Two charged anyons with statistics parameter 1/5 in a trap, between two solvable couplings

Two anyons in a plane gain the phase exp(iπα), α = 1/5, on exchange, and their wavefunction vanishes at contact. They have H = ½(p₁² + p₂² + r₁² + r₂²) + V in oscillator units, with V = 15/r at distance r. E is the lowest level with relative angular momentum −2 + α and an unexcited centre of mass.

Bounds are rounded outwards (lower ones down, upper ones up), and λ's fraction of the way between the solvable couplings is rounded down. Relative errors come from the printed numbers.

Write the state as f(r) times the free r^(9/5) exp(−r²/4). On f, H = 19/5 + K + V, and means ⟨…⟩ have the weight r^(23/5) exp(−r²/2). Here Krᵏ = k rᵏ − k(k + 18/5) rᵏ⁻². With V = λ/r and ε = E − 19/5, f = Σcₖrᵏ needs k(k + 18/5)cₖ = λcₖ₋₁ + (k − 2 − ε)cₖ₋₂, with c₀ = 1.

To end at degree 5 the series needs ε = 5, and then c₁ = (5/23)λ, c₂ = −25/56 + (25/1288)λ², c₃ = −(2825/42504)λ + (125/127512)λ³, c₄ = 375/8512 − (6625/1615152)λ² + (625/19381824)λ⁴, c₅ = (1143425/277806144)λ − (29375/208354608)λ³ + (625/833418432)λ⁵ and c₆ = −625/817152 + (3804875/26669389824)λ² − (3125/1039067136)λ⁴ + (3125/240024508416)λ⁶. The largest zero of c₆, λ ≈ 12.9527, gives the nodeless ground state f ≈ 1 + 2.816r + 2.810r² + 1.269r³ + 0.2636r⁴ + 0.02035r⁵.

To end at degree 6 the series needs ε = 6, and then c₁ = (5/23)λ, c₂ = −15/28 + (25/1288)λ², c₃ = −(475/5796)λ + (125/127512)λ³, c₄ = 75/1064 − (4625/880992)λ² + (625/19381824)λ⁴, c₅ = (23225/3156888)λ − (79375/416709216)λ³ + (625/833418432)λ⁵, c₆ = −125/51072 + (1691125/5455102464)λ² − (265625/60006127104)λ⁴ + (3125/240024508416)λ⁶ and c₇ = −(825375/6246429056)λ + (150161875/22262273155584)λ³ − (221875/3180324736512)λ⁵ + (15625/89049092622336)λ⁷. The largest zero of c₇, λ ≈ 16.1774, gives likewise f ≈ 1 + 3.517r + 4.544r² + 2.825r³ + 0.9052r⁴ + 0.1435r⁵ + 0.008870r⁶.

ε(λ) is concave, being a minimum of linear functions, and λ = 15 lies at least 0.63488 of the way from 12.9527 to 16.1774, so ε ≥ 5 + 0.63488 ≥ 5.6348. The two exact states, used as trial states, give the tangents 5 + 2.0473 × 0.31989 ≤ 5.6550 and 6 − 1.1774 × 0.30104 ≤ 5.6456, whose slopes are their means of 1/r. The chord can be rescaled. Give the first problem 0.37 of the relative kinetic energy and 0.347 of the trap, and the second the rest. They use 12.9527(0.37³ × 0.347)^¼ + 16.1774(0.63³ × 0.653)^¼ ≈ 14.9998 of λ, so ε ≥ (39/5)√(0.37 × 0.347) + (44/5)√(0.63 × 0.653) − 14/5 ≥ 5.6391.

At λ = 15 itself, take ε = 5.634, the best from a scan, and stop at degree 6, working with exact coefficients and rounding only for display:
f ≈ 1 + (75/23)r + 3.8642r² + 2.1642r³ + 0.60596r⁴ + 0.078809r⁵ + 0.0033333r⁶
(K + V − 5.634)f ≈ 3.386×10⁻⁵r⁵ + 0.001220r⁶.
Both are positive, so Barta gives ε ≥ 5.634.
With 5.733 and degree 5:
f ≈ 1 + (75/23)r + 3.8554r² + 2.1412r³ + 0.58311r⁴ + 0.067318r⁵
(K + V − 5.733)f ≈ −0.0007653r⁴ − 0.04934r⁵.
Their signs differ everywhere, so the mean energy is lower and ε ≤ 5.733.

⟨Krᵏ⟩ = 0 and ⟨r⟩ = μ = √2 Γ(33/10)/Γ(14/5) ≈ 2.263629 give ⟨r²⟩ = 28/5, ⟨r³⟩ = (33/5)μ, ⟨r⁴⟩ = 1064/25, ⟨r⁵⟩ = (1419/25)μ, ⟨r⁶⟩ = 51072/125, ⟨r⁷⟩ = (75207/125)μ and ⟨r⁸⟩ = 2962176/625, and so on. So Barta's unrounded f has ⟨f²⟩ ≈ 19165, mean 5.634 + 0.00785401 and variance 1.749×10⁻⁵. The series ends at degree 7 with one change of sign at λ ≈ 13.58, where the second level is therefore at least 7, and it rises with λ, so Temple subtracts 1.749×10⁻⁵/(7 − 5.64185401).

Against the estimate ε ≈ 5.64184428 from 14 powers:
method | ε | relative error
chord | ≥ 5.6348 | 0.12%
rescaled chord | ≥ 5.6391 | 0.049%
series of degree 6 | ≥ 5.634 | 0.14%
Temple | ≥ 5.6418411 | 5.6×10⁻⁵%
better tangent | ≤ 5.6456 | 0.067%
series of degree 5 | ≤ 5.733 | 1.6%
mean of Barta's f | ≤ 5.6418541 | 0.00017%
Hence 9.4418411 ≤ E ≤ 9.4418541.